Boundary terms in a cluster bound for the Hubbard model on the dimerized zigzag ladder at n = 1/2

Spin-½ electrons move on an infinite one-dimensional lattice with sites A and B in each cell. Each cell's bonds, with the far end's cell offset in brackets, are of three types:
  α (strong): A–B, with t = 1
  β (weak): B–A(1), with t = 0.8
  γ (second neighbours): A–A(1), B–B(1), with t = −0.2
Each site has four bonds.

  H = −Σ_bonds t T_ij + Σ_sites U d_i,

with T_ij = Σ_σ (c†_iσ c_jσ + h.c.), n_i = n_i↑ + n_i↓ and d_i = n_i↑ n_i↓. Here U = 8. There are n = 1/2 electrons per site, or 1 per cell, and e is the ground-state energy per site.

Take the cluster A0 B0 A1 B1 A2, with sites numbered 1 to 5 in that order. Sites are named by position, so B1 is site B of cell 1. Which equalities between the means of equivalent operators raise its lower bound on e most, starting from equal weights?

Bounds are rounded outwards (lower ones down, upper ones up). Gaps and percentages come from the printed numbers.

Averaging a ground state over the lattice's symmetries keeps its energy and gives equivalent terms equal means. All sites are equivalent. So if a cluster operator h has the same total coefficient, for each type of term, as one cell of H − μ Σ n_i, then 2e − μ = ⟨h⟩, which is at least the lowest level λ of h over all sectors of particle number and Sᶻ. Each bound has its own best μ, and a cluster's means refer to a mixture of the lowest states of h with the right density. The cluster has the bonds α 12 34, β 23 45, γ 13 24 35. Equal weights give
  h = −0.5(T_12 + T_34) − 0.4(T_23 + T_45) + (2/15)(T_13 + T_24 + T_35) + 3.2(d_1 + d_2 + d_3 + d_4 + d_5) − μ[0.4(n_1 + n_2 + n_3 + n_4 + n_5)],
and e ≥ −0.6243 at μ ≈ −0.42. The largest sector has 100 states. Some of the means that should agree are (uncertified)
  T_12 0.853, T_34 0.700;
  T_23 0.476, T_45 0.655;
  n_1 0.464, n_2 0.541, n_3 0.540, n_4 0.538, n_5 0.417.

Upper bounds come from trial states. Uncorrelated sites, filled at random so as to minimize just the on-site terms, have energy 0. A Hartree–Fock state (local spins up to 0.25, a net spin of 0.25 per site) gives e ≤ −0.5839. A matrix-product state of bond dimension 16 gives e ≤ −0.5839, with Sᶻ = 1/2 per cell. A gap is the distance from a lower bound to −0.5839, relative to the energy 0.5839 gained over the uncorrelated sites.

If operators F and G are equivalent in the lattice, a multiple of F − G may be added to h, and the best one forces ⟨F⟩ = ⟨G⟩. For the five types of operator whose means disagree most, among simple ones on up to three orbitals, imposing just the most violated relation gives
  T_45 − T_23, with mean 0.179: e ≥ −0.6194;
  n_3 T_12 − n_5 T_34, with mean 0.166: e ≥ −0.6187;
  n_2 T_45 − n_5 T_23, with mean 0.155: e ≥ −0.6156;
  T_12 − T_34, with mean 0.153: e ≥ −0.6198;
  n_4 T_12 − n_1 T_34, with mean 0.132: e ≥ −0.6189.
Each step below makes such trials and keeps the best, reoptimizing all coefficients. An arrow is a translation, and ~ another symmetry.
step | F | G | their sites | ⟨F⟩, ⟨G⟩ before | both after | lower bound | its rise as a share of the starting gap
1 | n_2 T_45 | n_5 T_23 | B0 B1 A2 ~ A2 B0 A1 | 0.349, 0.194 | 0.267 | −0.6156 | 22%
2 | n_3 n_4 | n_1 n_2 | A1 B1 → A0 B0 | 0.146, 0.065 | 0.104 | −0.6113 | 11%
3 | n_3 T_12 | n_5 T_34 | A1 A0 B0 → A2 A1 B1 | 0.457, 0.336 | 0.386 | −0.6083 | 7.4%
4 | n_4 T_12 | n_1 T_34 | B1 A0 B0 ~ A0 A1 B1 | 0.401, 0.350 | 0.382 | −0.6071 | 3.0%
5 | n_3 T_45 | n_4 T_23 | A1 B1 A2 ~ B1 B0 A1 | 0.294, 0.244 | 0.273 | −0.6059 | 3.0%
6 | T_12 | T_34 | A0 B0 → A1 B1 | 0.782, 0.764 | 0.769 | −0.6058 | 0.2%
7 | T_13 | T_24 | A0 A1 ~ B0 B1 | 0.006, −0.004 | 0.001 | −0.6057 | 0.2%
8 | n_3 T_25 | n_4 T_25 | A1 B0 A2 ~ B1 B0 A2 | −0.157, −0.166 | −0.161 | −0.6057 | 0%
9 | n_3 | n_5 | A1 → A2 | 0.502, 0.499 | 0.503 | −0.6056 | 0.2%
10 | n_3 | n_1 | A1 → A0 | 0.503, 0.495 | 0.500 | −0.6056 | 0%
11 | n_4 T_35 | n_2 T_13 | B1 A1 A2 → B0 A0 A1 | −0.207, −0.213 | −0.212 | −0.6056 | 0%

At step 2 the largest mismatch, 0.095 between n_3 T_45 and n_1 T_23, would have gained 0.0019, against 0.0043 for the one kept. Steps 1, 2, 3, 4, 5, 8 and 11 bring in operators that h did not contain. Rounded to three decimals, the final certificate, at μ = −0.499, adds to h
  0.095(n_2 T_45 − n_5 T_23) + 0.014(n_3 n_4 − n_1 n_2) + 0.046(n_3 T_12 − n_5 T_34) + 0.129(n_4 T_12 − n_1 T_34) + 0.123(n_3 T_45 − n_4 T_23) + 0.11(T_12 − T_34) + 0.031(T_13 − T_24) + 0.052(n_3 T_25 − n_4 T_25) + 0.08(n_3 − n_5) + 0.021(n_3 − n_1) + 0.012(n_4 T_35 − n_2 T_13).
With 0, 1, 2, … electrons the lowest levels are about 0.00, −0.49, −0.712, −0.712, −0.56, 0.12, 2.80, 5.92, 9.13, 13.19, 18.00. The proved minimum gives e ≥ [−0.7121 − 0.499]/2 ≥ −0.6056.

Optimizing the weights of H's terms imposes 12 relations and gives −0.6056. Whole families, with S_i the spin at i, P_ij = c†_i↑ c†_i↓ c_j↓ c_j↑ + h.c., X_ij = Σ_σ (c†_iσ c_jσ + h.c.) n_i,−σ, Y_ij = Σ_σ (c†_iσ c_jσ + h.c.)(n_i,−σ − n_j,−σ)², S_ij = ½ c†_i σ c_j + h.c. (σ being the Pauli matrices) and R_kij = c†_k↑ c†_k↓ (c_i↓ c_j↑ + c_j↓ c_i↑) + h.c., add next to nothing to that. The trials were of n_i n_j, S_i·S_j, P_ij, X_ij, Y_ij, n_i d_j, d_i d_j, n_k T_ij, S_k·S_ij, R_kij, d_k T_ij, n_k n_i n_j, n_k S_i·S_j and d_k S_i·S_j, alone and in combination.

The gap 0.0217 of the best bound splits among the terms of H by the difference of their uncertified means:
term | coefficient per site | mean in the bound | in the best trial state | part of the gap
d_i | 8 | 0.0000 | 0.0000 | 0.000
T_ij on α bonds | −0.5 | 0.7698 | 0.8126 | −0.021
T_ij on β bonds | −0.4 | 0.5516 | 0.4441 | 0.043
T_ij on γ bonds | 0.2 | 0.0000 | 0.0000 | 0.000

Result: −0.6056 ≤ e ≤ −0.5839, a gap of 3.7%. The lower bound comes from step 11, as worked above.